Relaxation rate of a birth–death process with mate-limited reproduction

A count n = 0, 1, 2, … rises by one at rate b(n) = 6(n + 1) + 2n²/(n + 4) (stimulated and spontaneous emission + mate-limited reproduction) and falls by one at rate d(n) = 6n + 0.5n(n − 1) + 0.05n(n − 1)(n − 2) (decay + pairwise competition + three-body loss). Bound the generator's gap Δ, with no cut-off on n.

Bounds are rounded outwards (lower ones down, upper ones up), and the constant B in Hardy's inequality is rounded up. Percentages come from the printed bounds.

For any observable f, the differences f(n+1) − f(n) decay under a tridiagonal matrix whose row n is −d(n), a(n) = b(n) + d(n+1), −b(n+1). Constants drop out, so its lowest level is Δ. A positive trial vector with successive ratios v(n) gives Chen's Barta-type bound Δ ≥ inf κ(n), κ = a(n) − d(n)/v(n−1) − b(n+1)v(n).
With v = 1, κ = (3n⁴ + 44n³ + 173n² − 20n − 160)/[20(n + 4)(n + 5)], and runs −0.4, 1/15, 1.06, 173/70, 191/45, 286/45, …. Its least value is at n = 0, and gives no bound.

From π(n+1)/π(n) = b(n)/d(n+1), the equilibrium π runs 0.161, 0.161, 0.154, 0.139, 0.119, 0.094, 0.068, 0.046, 0.028, 0.016, 0.0081, 0.0038, …, with median 3. Hardy's inequality gives Δ ≥ 1/(4B), where B is the largest product of a tail's probability and the resistance Σ1/(πb) between it and the median. From the unrounded π, the largest on each side are 0.161 × 1.87 for n ≤ 0 and 0.266 × 0.518 for n ≥ 5. So Δ ≥ 1/(4 × 0.302) ≥ 0.827.

To force κ ≥ x, take p(n) = b(n+1)v(n) from the pivots p(n) = a(n) − x − b(n)d(n)/p(n−1):
n | b | d | a | p at x = 3.26, rounded down | at 3.27, up
0 | 6 | 0 | 12 | 8.74 | 8.73
1 | 12.4 | 6 | 25.4 | 13.627 | 13.608
2 | 58/3 | 13 | 1219/30 | 18.929 | 18.894
3 | 186/7 | 21.3 | 2022/35 | 24.611 | 24.547
4 | 34 | 31.2 | 77 | 30.637 | 30.515
5 | 374/9 | 43 | 887/9 | 36.971 | 36.728
6 | 49.2 | 57 | 122.7 | 43.585 | 43.075
7 | 626/11 | 73.5 | 8234/55 | 50.479 | 49.334
8 | 194/3 | 92.8 | 2698/15 | 57.724 | 54.956
9 | 942/13 | 115.2 | 2775/13 | 65.589 | 58.297
10 | 562/7 | 141 | 3511/14 | 74.931 | 53.333
11 | 1322/15 | 170.5 | 4382/15 | 88.332 | 7.1104
12 | 96 | 204 | 337.8 | 112.83 | −2419.7
13 | 1766/17 | 241.8 | 32987/85 | – | –
As p(12) ≥ b(13), continue with v = 1. Then κ(13 + j) − 3.26 ≥ (15j⁴ + 1000j³ + 24329j² + 254340j + 956084)/[100(j + 17)(j + 18)] ≥ 0, so Δ ≥ 3.26. The pivot −2419.7 shows that a finite block has a level at or below 3.27, so Δ ≤ 3.27.

The same two tests, with x optimized:
pivots kept | tail v | Δ ≥ | Δ ≤ | width over the best upper bound | seconds
2 | 1 | none | 7.78 | – | 0.1
5 | 1 | 1.85 | 4.27 | 74% | 0.1
7 | 1 | 2.85 | 3.62 | 24% | 0.1
10 | 1 | 3.234 | 3.309 | 2.3% | 0.2
12 | 1 | 3.2587 | 3.2703 | 0.36% | 0.1
15 | 1 | 3.26202 | 3.26243 | 0.013% | 0.1
17 | 1 | 3.26211 | 3.26214 | <0.001% | 0.1

So 3.26211 ≤ Δ ≤ 3.26214, a width of under 0.001% of the upper bound. Hardy reaches 25% of that bound. The test function n has ⟨b⟩/Var n ≈ 27.75/6.238, about 1.36 times that bound (uncertified).